When does the finite-range well (1 − 2r)² first bind in the s wave? Pointwise and averaged bounds

Take H = −∇² − g v(r) (ħ = 1, mass ½) in the continuum in three dimensions, with v(r) = (1 − 2r)² for r < 1 and v = 0 beyond. Bound states with ℓ = 0 appear at g = g₁, g₂, …. Write the radial function at zero energy as f, and bound g₁ by iterating from f₀ = 1 − r²/3. Compare the start 1 − r⁴/5, and the case of ℓ = 1.

Bounds are rounded outwards (lower ones down, upper ones up), and Temple's parameter ρ is rounded down. Errors and gaps come from the printed numbers.

Let h = Gf be the bounded solution of −h″ − 2h′/r = v f on r ≤ 1 with h′(1) = −h(1), which joins on to the radial function 1/r outside. G has a positive kernel and eigenvalues 1/gⱼ, so g₁ lies between the extremes of f/Gf for any positive f (Collatz–Wielandt). Put fₙ₊₁ = Gfₙ.

v f₀ = 1 − 4r + 11r²/3 + 4r³/3 − 4r⁴/3
f₁ = 23/180 − r²/6 + r³/3 − 11r⁴/60 − 2r⁵/45 + 2r⁶/63
f₀/f₁ has its minimum (2/3)/(31/315) = 210/31 ≈ 6.7742 at r = 1, and has an interior maximum just below 8.08 at r ≈ 0.34. Indeed f₀ − (210/31)f₁ = (1 − r)²(25 + 50r + 223r² − 24r³ − 40r⁴)/186 ≥ 0.
v f₁ = 23/180 − 23r/45 + 31r²/90 + r³ − 131r⁴/60 + 91r⁵/45 − 11r⁶/21 − 32r⁷/105 + 8r⁸/63
f₂ = 17/945 − 23r²/1080 + 23r³/540 − 31r⁴/1800 − r⁵/30 + 131r⁶/2520 − 13r⁷/360 + 11r⁸/1512 + 16r⁹/4725 − 4r¹⁰/3465
f₁/f₂ has its minimum (31/315)/(5867/415800) = 40920/5867 ≈ 6.9746 at r = 1, and has its maximum (23/180)/(17/945) = 483/68 ≈ 7.1029 at r = 0.

G is symmetric, so aᵢ₊ⱼ = ∫₀¹ r² v fᵢ fⱼ dr depends only on i + j, and each aₖ/aₖ₊₁ is a Rayleigh quotient above g₁.
a₀ = 1/3 − 1 + 2/3 + 4/9 − 23/63 − 1/18 + 4/81 = 83/1134 ≈ 0.07319224
a₁ = 9421/900900 ≈ 0.01045732, a₀/a₁ = 593450/84789 ≈ 6.999139
a₂ ≈ 0.0014966651, a₁/a₂ ≈ 6.987081
a₃ ≈ 0.00021422769, a₂/a₃ ≈ 6.986329
a₄ ≈ 0.000030664078, a₃/a₄ ≈ 6.986275

Temple's inequality needs a number ρ ≤ g₂. Here Tr G = ∫₀¹ r v dr = 1/6 ≈ 0.16667, so g₁ ≤ a₁/a₂ ≤ 6.988 gives g₂ ≥ 1/(1/6 − 1/6.988) ≥ 42.4. With ρ = 42.4, g₁ ≥ (ρaₖ₊₁ − aₖ)/(ρaₖ₊₂ − aₖ₊₁) if the numerator is positive, and k = 0 gives about 0.3701981/0.05300128. The row for fₙ gives the extremes of fₙ₋₁/fₙ, and then Temple's lower and Rayleigh's upper bound from the unrounded moments up to a₂ₙ, each pair with its relative gap.

iterate | least ratio | greatest | gap/g₁ | Temple | Rayleigh | gap/g₁
f₁ | 6.77 | 8.08 | 19% | 6.9847 | 6.98709 | 0.034%
f₂ | 6.974 | 7.11 | 1.9% | 6.9862648 | 6.9862754 | 0.00015%

A validated node count gives 6.986271048 < g₁ < 6.986271049, and g₂ ≈ 90.52. Measured from the middle of that interval, the last step divided the least ratio's error by 18 and Rayleigh's by 190. Knowing g₂ ≥ 90.5 would raise Temple's bound at f₂ to 6.98627091, and cut its error from 0.000089% to 2.0×10⁻⁶%.

Starting instead from f₀ = 1 − r⁴/5:
v f₀ = 1 − 4r + 4r² − r⁴/5 + 4r⁵/5 − 4r⁶/5
f₁ = 31/210 − r²/6 + r³/3 − r⁴/5 + r⁶/210 − r⁷/70 + r⁸/90
f₀/f₁ has its minimum 1/(31/210) = 210/31 ≈ 6.7742 at r = 0, and has an interior maximum just below 7.31 at r ≈ 0.52.
v f₁ = 31/210 − 62r/105 + 89r²/210 + r³ − 11r⁴/5 + 32r⁵/15 − 167r⁶/210 − r⁷/30 + 11r⁸/126 − 32r⁹/315 + 2r¹⁰/45
f₂ = 1171/55440 − 31r²/1260 + 31r³/630 − 89r⁴/4200 − r⁵/30 + 11r⁶/210 − 4r⁷/105 + 167r⁸/15120 + r⁹/2700 − r¹⁰/1260 + 8r¹¹/10395 − r¹²/3510
f₁/f₂ has its minimum (73/630)/(151/9100) = 9490/1359 ≈ 6.9831 at r = 1, and has an interior maximum just below 6.9951 at r ≈ 0.32.
a₀ = 1/3 − 1 + 4/5 − 2/35 + 1/5 − 8/45 + 1/275 − 1/75 + 4/325 = 22753/225225 ≈ 0.1010234
a₁ = 422717/29238300 ≈ 0.01445765, a₀/a₁ = 32491284/4649887 ≈ 6.987543
a₂ ≈ 0.002069425, a₁/a₂ ≈ 6.986311
So a₁/a₂ gives g₁ ≤ 6.986312, an error of 0.00059% instead of 0.012%, and f₁/f₂ lies between 6.9830 and 6.9951, a gap of 0.17% instead of 1.9%.

For ℓ = 1, the radial function is r f, −h″ − 4h′/r = v f with h′(1) = −3h(1), and aᵢ₊ⱼ = ∫₀¹ r⁴ v fᵢ fⱼ dr. From f₀ = 1 − 3r²/5:
v f₀ = 1 − 4r + 17r²/5 + 12r³/5 − 12r⁴/5
f₁ = 29/900 − r²/10 + 2r³/9 − 17r⁴/140 − 3r⁵/50 + 2r⁶/45
f₀/f₁ has its minimum (2/5)/(11/630) = 252/11 ≈ 22.909 at r = 1, and has an interior maximum just below 33.8 at r ≈ 0.35. Indeed f₀ − (252/11)f₁ = (1 − r)²(72 + 144r + 681r² − 182r³ − 280r⁴)/275 ≥ 0.
v f₁ = 29/900 − 29r/225 + 13r²/450 + 28r³/45 − 1777r⁴/1260 + 4141r⁵/3150 − 317r⁶/1575 − 94r⁷/225 + 8r⁸/45
f₂ = 1493/1190700 − 29r²/9000 + 29r³/4050 − 13r⁴/12600 − 7r⁵/450 + 1777r⁶/68040 − 4141r⁷/220500 + 317r⁸/138600 + 47r⁹/12150 − 4r¹⁰/2925
f₁/f₂ has its minimum (11/630)/(12679/17374500) = 2123550/88753 ≈ 23.927 at r = 1, and has its maximum (29/900)/(1493/1190700) = 38367/1493 ≈ 25.698 at r = 0.
a₀ = 1/5 − 2/3 + 2/5 + 3/5 − 37/75 − 18/125 + 36/275 = 37/1375 ≈ 0.02690909
a₁ = 45163/40540500 ≈ 0.001114022, a₀/a₁ = 1090908/45163 ≈ 24.15491
a₂ ≈ 0.00004630230, a₁/a₂ ≈ 24.05975
a₃ ≈ 1.925162×10⁻⁶, a₂/a₃ ≈ 24.05112
a₄ ≈ 8.004734×10⁻⁸, a₃/a₄ ≈ 24.05029
Tr G = 1/18 ≈ 0.055556 and g₁ ≤ a₁/a₂ ≤ 24.06 allow ρ = 71.4. Temple's quotient at f₂ is about 0.0000911543/(3.79022×10⁻⁶), so the moments give 24.04987 ≤ g₁ ≤ 24.050295, while f₁/f₂ lies between 23.92 and 25.7. These gaps are 0.0018% and 7.4% of the node count's g₁ ≈ 24.05.